Ground-state bootstrap of an anharmonic well in a magnetic field

A spinless particle of unit mass and charge moves in ℝ³, with ħ = 1, in a uniform field B = 0.5 along z. H = ½(p − A)² + V, with A = ½B(−y, x, 0) and
  V = −3(x² + y² + z²) + (x² + y² + z²)² − (x²y² + x²z² + y²z²) − 2x.
Bound the ground energy E₀ on both sides.

Bounds, including those on V and trial energies, are rounded outwards (lower ones down, upper ones up). Widths, growth factors and percentages come from the printed numbers, and keep two significant digits.

Expanded,
  H = 0.5p_x² + 0.5p_y² + 0.5p_z² − 0.25xp_y + 0.25yp_x + x⁴ + x²y² + x²z² + y⁴ + y²z² + z⁴ − 2.96875x² − 2.96875y² − 3z² − 2x.
Means are averaged over the symmetries z → −z; y → −y with complex conjugation. The equations of motion are
  i[H, x] = p_x + 0.25y
  i[H, y] = p_y − 0.25x
  i[H, z] = p_z
  i[H, p_x] = 0.25p_y − 4x³ − 2xy² − 2xz² + 5.9375x + 2
  i[H, p_y] = −0.25p_x − 2x²y − 4y³ − 2yz² + 5.9375y
  i[H, p_z] = −2x²z − 2y²z − 4z³ + 6z
and stationarity gives
  O = y: ⟨p_y⟩ − 0.25⟨x⟩ = 0
  O = p_x: (4⟨p_y⟩ − 64⟨x³⟩ − 32⟨xy²⟩ − 32⟨xz²⟩ + 95⟨x⟩ + 32)/16 = 0
  O = xy: ⟨xp_y⟩ + ⟨yp_x⟩ − 0.25⟨x²⟩ + 0.25⟨y²⟩ = 0
  O = xp_x: (16⟨p_x²⟩ + 4⟨xp_y⟩ + 4⟨yp_x⟩ − 64⟨x⁴⟩ − 32⟨x²y²⟩ − 32⟨x²z²⟩ + 95⟨x²⟩ + 32⟨x⟩)/16 = 0
  O = yp_y: (16⟨p_y²⟩ − 4⟨xp_y⟩ − 4⟨yp_x⟩ − 32⟨x²y²⟩ − 64⟨y⁴⟩ − 32⟨y²z²⟩ + 95⟨y²⟩)/16 = 0
No operator lowers the ground energy, so ⟨O†[H, O]⟩ ≥ 0:
  O = x − iy: −⟨xp_y⟩ + ⟨yp_x⟩ + 0.25⟨x²⟩ + 0.25⟨y²⟩ + 1 ≥ 0
  O = p_x + ip_y: (−4⟨p_x²⟩ − 4⟨p_y²⟩ + 64⟨x³p_y⟩ − 32⟨x²yp_x⟩ + 32⟨xy²p_y⟩ + 32⟨xz²p_y⟩ − 64⟨y³p_x⟩ − 32⟨yz²p_x⟩ − 95⟨xp_y⟩ + 95⟨yp_x⟩ − 32⟨p_y⟩ + 112⟨x²⟩ + 112⟨y²⟩ + 32⟨z²⟩ − 95)/16 ≥ 0
  O = p_x − ip_y: (4⟨p_x²⟩ + 4⟨p_y²⟩ − 64⟨x³p_y⟩ + 32⟨x²yp_x⟩ − 32⟨xy²p_y⟩ − 32⟨xz²p_y⟩ + 64⟨y³p_x⟩ + 32⟨yz²p_x⟩ + 95⟨xp_y⟩ − 95⟨yp_x⟩ + 32⟨p_y⟩ + 112⟨x²⟩ + 112⟨y²⟩ + 32⟨z²⟩ − 95)/16 ≥ 0
  O = p_x − ix: (−32⟨p_x²⟩ + 8⟨xp_y⟩ − 8⟨yp_x⟩ − 128⟨x⁴⟩ − 64⟨x²y²⟩ − 64⟨x²z²⟩ + 382⟨x²⟩ + 32⟨y²⟩ + 32⟨z²⟩ + 64⟨x⟩ − 79)/32 ≥ 0
  O = p_z − iz: −⟨p_z²⟩ − 2⟨x²z²⟩ − 2⟨y²z²⟩ − 4⟨z⁴⟩ + ⟨x²⟩ + ⟨y²⟩ + 12⟨z²⟩ − 2.5 ≥ 0
Products of x and p are Weyl-ordered.

The lowest Landau level and V ≥ −5.46, which a sum of squares proves, give E₀ ≥ −5.21. With mixed moments, H equals −3.56 + Σ v†Gv, where the positive pivots of G's Gaussian elimination show that it is a sum of squares:
  v = (p_y, ip_x, z², y², x², iy, x, 1), G = [0.5, −0.076, 0, 0, 0, −0.341, −0.125, 0; −0.076, 0.5, 0.327, 0.327, 0.654, 0.125, 0.172, −1.24; 0, 0.327, 1, 0.5, 0.5, 0.049, 0, −1.611; 0, 0.327, 0.5, 1, 0.5, 0.049, 0, −1.61; 0, 0.654, 0.5, 0.5, 1, 0.098, 0, −1.7; −0.341, 0.125, 0.049, 0.049, 0.098, 0.25125, 0.108, −0.186; −0.125, 0.172, 0, 0, 0, 0.108, 0.43125, −0.346; 0, −1.24, −1.611, −1.61, −1.7, −0.186, −0.346, 4.402], pivots ≈ 0.50, 0.49, 0.78, 0.68, 0.12, 0.0077, 0.015, 0.048
    v†Gv = 0.5p_x² + 0.5p_y² − 0.25xp_y + 0.25yp_x + x⁴ + x²y² + x²z² + y⁴ + y²z² + z⁴ − 2.96875x² − 2.96875y² − 3.222z² − 2x + 3.889
  v = (ip_z, z), G = [0.5, 0.329; 0.329, 0.222], pivots ≈ 0.50, 0.0055
    v†Gv = 0.5p_z² + 0.222z² − 0.329
So E₀ ≥ −3.56.

By themselves, squares O†O with O above weight 2 add nothing, since their leading terms can't cancel. They count in the rows that impose both ⟨O†O⟩ ≥ 0 and ⟨O†[H, O]⟩ ≥ 0. The weights are 1 for x, y and z and 2 for each momentum. The table has the least and greatest ⟨H⟩ that the constraints allow, for all O up to a weight, from exactly checked semidefinite duals. The width between them is relative to E₀ − min V ≈ 2.85.

constraints | free moments | lower | upper | width | seconds
squares only | 24 | −3.50 | none | — | 0.03
both, weight 2 | 23 | −3.50 | −0.16 | 1.2 | 0.08
both, weight 3 | 63 | −2.634 | −2.16 | 0.17 | 0.4
both, weight 4 | 131 | −2.60723 | −2.590 | 0.0060 | 5
both, weight 5 | 261 | −2.6067498 | −2.60664 | 3.9×10⁻⁵ | 59

A trial state with 24 oscillator states a mode gives E₀ ≤ −2.6067437. With constraints left out at weight 4, each bound's distance from the opposite end of the best interval, [−2.6067498, −2.6067437], grows by the factor in brackets:

restriction | lower | upper
momenta appear in no product | −2.654 (×97) | −0.43 (×130)
no product of two momenta | −2.6099 (×6.5) | −2.568 (×2.3)
no O above weight 2 mixes variables | −2.74 (×270) | −1.80 (×48)
⟨O†[H, O]⟩ ≥ 0 only to weight 3, stationarity kept | −2.634 (×56) | −2.18 (×25)
⟨O†O⟩ only to weight 3 | −2.622 (×31) | −2.41 (×12)

With ⟨H⟩ at most the trial state's energy, the constraints bound other means, beside uncertified values.

mean of | certified at weight 4 | an optimum with squares only
L = xp_y − yp_x | [0.2927, 0.2949] | 0.27
x² + y² | [1.6788, 1.6830] | 1.70
x | [1.0213, 1.0234] | 0.87
x² − y² | [0.7753, 0.7816] | 0.18
(x² + y²)² | [3.716, 3.732] | 3.45

The trial states (x + iy)ᵐ exp(−(x² + y²)/4v − z²/1.48) have energies
  m = 0: 0.25/v − 133741/370000 − 5.1975v + 7v² ≤ −0.727 at v = 0.46
  m = 1: 0.5/v − 226241/370000 − 10.395v + 21v² ≤ −0.248 at v = 0.35
At B = 0, weight 4 and a trial state put the ground energy in [−2.62317, −2.62261], so the diamagnetic shift is in [0.015860, 0.016427]. Keeping the zero-field state adds B²⟨x² + y²⟩/8 ≈ 0.0525, which is 220% above the shift's upper bound. In other fields, at weight 4:

B | E₀ | ⟨xp_y − yp_x⟩
0.25 | [−2.620, −2.601] | [0.1438, 0.1499]
0.75 | [−2.588, −2.571] | [0.4412, 0.4487]
1 | [−2.561, −2.545] | [0.5944, 0.6026]